Bottom of the lowest band, from local energies, in a hexagonal lattice with space group P3̄m1

A particle in the infinite continuum has H = −∇² + V, where

V = 0.2 C₁ + 0.1 C₂
C₁ = cos x + cos y + cos(x − y)
C₂ = cos(x + z) + cos(y − z) + cos(x − y − z)

The coordinates are the phases bᵢ·r of the cell's reciprocal basis, so ∇² = ∂x² + ∂x∂y + ∂y² + 0.5∂z², with energies in units of ħ²b₁²/2m. Reciprocal vectors G = (h, j, l) have integer entries, and |G|² = h² + hj + j² + 0.5l². Bound the least energy E₀, which is measured from V's mean.

Bounds are rounded outwards (lower ones down, upper ones up). Percentages come from the printed numbers.

Term by term V ≥ −(0.2×3 + 0.1×3) = −0.9, and subdividing the cell proves V ≥ v = −0.601. To improve on E₀ ≥ −0.601, write H = (∇ + ∇S)†·(∇ + ∇S) + ε, with S real and periodic. Here ε = V + ∇²S − |∇S|² is the local energy of exp(−S). The first term is nonnegative and annihilates exp(−S), so min ε ≤ E₀ ≤ max ε (Barta).

Build S from C₁ and C₂. Each symmetrized wave C below has −∇²C = tC, so its coefficient in ∇Cᵢ·∇Cⱼ is that in CᵢCⱼ times (tᵢ + tⱼ − t)/2.

wave | t | size at most
C₁ | 1 | 3
C₂ | 1.5 | 3
C₃ = cos z | 0.5 | 1
C₄ = cos(x − z) + cos(y + z) + cos(x − y + z) | 1.5 | 3
C₅ = cos(2x − y) + cos(x − 2y) + cos(x + y) | 3 | 3
C₆ = cos(x − 2z) + cos(y + 2z) + cos(x − y + 2z) | 3 | 3
C₇ = [cos(2x − y) + cos(x − 2y) + cos(x + y)] cos z | 3.5 | 3
C₈ = cos 2x + cos 2y + cos(2x − 2y) | 4 | 3
C₉ = cos(2x + z) + cos(2y − z) + cos(2x − 2y − z) | 4.5 | 3
C₁₀ = cos(2x + 2z) + cos(2y − 2z) + cos(2x − 2y − 2z) | 6 | 3

C₁² = 3/2 + C₁ + C₅ + (1/2) C₈, so |∇C₁|² = 3/2 + (1/2) C₁ − (1/2) C₅ − (1/2) C₈
C₁C₂ = (3/2) C₃ + C₄ + C₇ + (1/2) C₉, so ∇C₁·∇C₂ = (3/2) C₃ + (1/2) C₄ − (1/2) C₇ − (1/2) C₉
C₂² = 3/2 + C₅ + C₆ + (1/2) C₁₀, so |∇C₂|² = 9/4 − (3/4) C₁₀

For S = s₁C₁ + s₂C₂, ε has mean −1.5 s₁² − 2.25 s₂², and its terms include C₁ times 0.2 − s₁ − 0.5 s₁² and C₂ times 0.1 − 1.5 s₂.

The coefficients 0.2 and 1/15 would make ∇²S cancel V. Tuned for a term-by-term estimate, S = 0.18 C₁ + 0.066 C₂ gives
ε = −0.058401 + 0.0038 C₁ + 0.001 C₂ − 0.03564 C₃ − 0.01188 C₄ + 0.0162 C₅ + 0.01188 C₇ + 0.0162 C₈ + 0.01188 C₉ + 0.003267 C₁₀.
The waves add up to at most 0.26397 in size, so E₀ ≥ −0.3224.

Tuned for the true minimum, S = 0.13 C₁ + 0.069 C₂ gives
ε = −0.03606225 + 0.06155 C₁ − 0.0035 C₂ − 0.02691 C₃ − 0.00897 C₄ + 0.00845 C₅ + 0.00897 C₇ + 0.00845 C₈ + 0.00897 C₉ + 0.00357075 C₁₀.
At (π, π/2, 0), ε ≈ −0.1156, and subdivision proves −0.1278 ≤ ε ≤ 0.221 everywhere.

Since min ε is concave in S, it can be maximized numerically, and then proved by subdivision. The listed waves join S in order of their terms' sizes in the last ε above. The shortfall is measured from the upper end of −0.060551 ≤ E₀ ≤ −0.060550, which Ritz's method and a Schur complement give in 770 fully symmetric functions (the ground state is positive, so it has that symmetry).

waves in S | rounded coefficients of C₁, C₂ | E₀ ≥ | relative shortfall | time
C₁ and C₂ | 0.13, 0.069 | −0.1253 | 107% | 54 ms
+ C₃, C₄ | 0.15, 0.063 | −0.1052 | 74% | 0.1 s
+ C₅, C₇, C₉ | 0.16, 0.063 | −0.0827 | 37% | 0.3 s
+ C₆, C₈, C₁₀ | 0.18, 0.066 | −0.0692 | 14% | 0.7 s
+ 10 more from the previous row's ε | 0.18, 0.066 | −0.0619 | 2.2% | 0.7 s
+ 20 more from the previous row's ε | 0.18, 0.066 | −0.06074 | 0.31% | 1.3 s

Add one wave to C₁ and C₂ and optimize again, for six of the eight others. C₃ with a rounded coefficient of −0.046 gives E₀ ≥ −0.1202 (removing 7.9% of the shortfall), C₈ with 0.0020 gives −0.1149 (16%) and C₉ with 0.0025 gives −0.1184 (11%). C₄, C₅ and C₇ each remove little or nothing.

Second-order perturbation theory gives −0.2²×(3/2)/1 − 0.1²×(3/2)/1.5 ≈ −0.07000, which is provably too low, by about 16% of |E₀|.